How much charge puts NaLi¹³⁺'s 4fφ level at −4.5?

An electron in ℝ³ has H = −½Δ − λ(11/r_A + 3/r_B) in atomic units, with A and B fixed 1 apart. 4fφ is the lowest level with axial angular momentum 3. We enclose the coupling λ at which its energy is −4.5.

Bounds are rounded outwards (lower ones down, upper ones up), and the denominator ⟨P·WP⟩ is rounded down. Gaps come from the printed bounds.

Put ξ = r_A+r_B, η = r_B−r_A and ψ = (x+iy)³e^(−1.5ξ)P(ξ,η), with AB along z. Times 2r_Ar_B, the equation becomes LP = λWP, with W = 14ξ + 8η ≥ 6 and
LP = −(ξ²−1)(P_ξξ − 3P_ξ) − 8ξ(P_ξ − 1.5P) − (1−η²)(P_ηη − 2.25P) + 8ηP_η.
L is symmetric for the weight [(ξ²−1)(1−η²)]³e^(−3ξ), under which ξ and η are independent, with ⟨ξ⟩ = 392/141, ⟨ξ²⟩ = 3559/423, ⟨η²⟩ = 1/9, ⟨η⁴⟩ = 1/33, ⟨η⁶⟩ = 5/429 and ⟨η⁸⟩ = 7/1287.

λ is the lowest eigenvalue of this problem, and Temple's bound needs a floor ρ under the second. The values of 1/λ are the eigenvalues of the attraction relative to −½Δ + 4.5. For one charge Z they are (1/3)Z times 1/4 (once), 1/5, 1/6, …, from hydrogen's levels at m = 3. By Weyl's inequality, the sum's second is at most A's second plus B's first. So 1/λ₂ ≤ (11/3)(1/5) + (1)(1/4), and ρ = 60/59 will do. Adding the two top ones already gives λ ≥ 6/7.

L acts as
L(1) = 2.25 + 12ξ − 2.25η²,
L(η) = 10.25η + 12ξη − 2.25η³,
L(η²) = −2 + 20.25η² + 12ξη² − 2.25η⁴,
so P = 2 + 2η + η² has LP = 2.5 + 24ξ + 20.5η + 24ξη + 15.75η² + 12ξη² − 4.5η³ − 2.25η⁴ and WP = 28ξ + 16η + 28ξη + 16η² + 14ξη² + 8η³.
Then ⟨P·LP⟩/⟨P·WP⟩ ≈ 177.4879/199.5455, the mean, is between 0.88946 and 0.88947, so λ ≤ 0.88947. The residual f = LP − 0.89WP is
2.5 − 0.92ξ + 6.26η − 0.92ξη + 1.51η² − 0.46ξη² − 11.62η³ − 2.25η⁴.
Averaged over η, f² is about 8.2847 − 5.6887ξ + 1.0409ξ², and its exact coefficients give ⟨f²⟩ ≤ 1.23. The variance is at most ⟨f²/W⟩/⟨P·WP⟩, and W ≥ 6 puts that under 1.23/(6×199.5455) ≤ 0.00103. Temple's bound, mean − variance/(ρ − mean), is λ ≥ 0.88946 − 0.00103/(60/59 − 0.88947) ≥ 0.8813.

Goerisch's device recovers what W ≥ 6 wastes: for any polynomial w, ⟨f²/W⟩ ≤ 2⟨fw⟩ − ⟨Ww²⟩ + ⟨(f−Ww)²⟩/6. From 0.205 at w = 0, the best w of degrees (0,1) in ξ and η gives 0.186 (λ ≥ 0.88214), (1,2) gives 0.104 (λ ≥ 0.88537), (1,4) gives 0.0430 (λ ≥ 0.88776), (2,6) gives 0.0330 (λ ≥ 0.88816) and (4,8) gives 0.0309 (λ ≥ 0.88824).

At w = 0, dropping any term but the 2 from 2 + 2η + η² leaves [0.596, 0.910] without 2η and [0.834, 0.892] without η².

Lehmann's method maximizes Temple's bound over all P of given degrees in ξ and η, still with ρ = 60/59. The small w has the same degrees as P, and the large w, which the gap refers to, one more in ξ and two more in η. Each row raises whichever degree turns out to help more.
degrees | λ ≥ (small w) | λ ≥ (large w) | λ ≤ | gap/λ | time
(0,0) | 0.664 | 0.862 | 0.909 | 5.3% | 1 ms
(0,1) | 0.8631 | 0.8841 | 0.8911 | 0.79% | 2 ms
(0,2) | 0.8831 | 0.8878 | 0.8895 | 0.19% | 3 ms
(1,2) | 0.88736 | 0.88859 | 0.88912 | 0.060% | 7 ms
(1,3) | 0.88864 | 0.88891 | 0.88904 | 0.015% | 10 ms
(2,3) | 0.888899 | 0.888993 | 0.889028 | 0.0039% | 20 ms
(2,4) | 0.888978 | 0.889009 | 0.889025 | 0.0018% | 40 ms
(3,4) | 0.8890140 | 0.8890206 | 0.8890239 | 0.00037% | 70 ms
(4,4) | 0.8890199 | 0.8890226 | 0.8890238 | 0.00013% | 0.1 s

By scaling, charges 11 and 3 at the distance λ have the energy (−4.5)/λ². By the virial theorem, distance times energy falls as they part, so NaLi¹³⁺ at 1 has 4fφ below (−4.5)/0.889024 ≤ −5.061.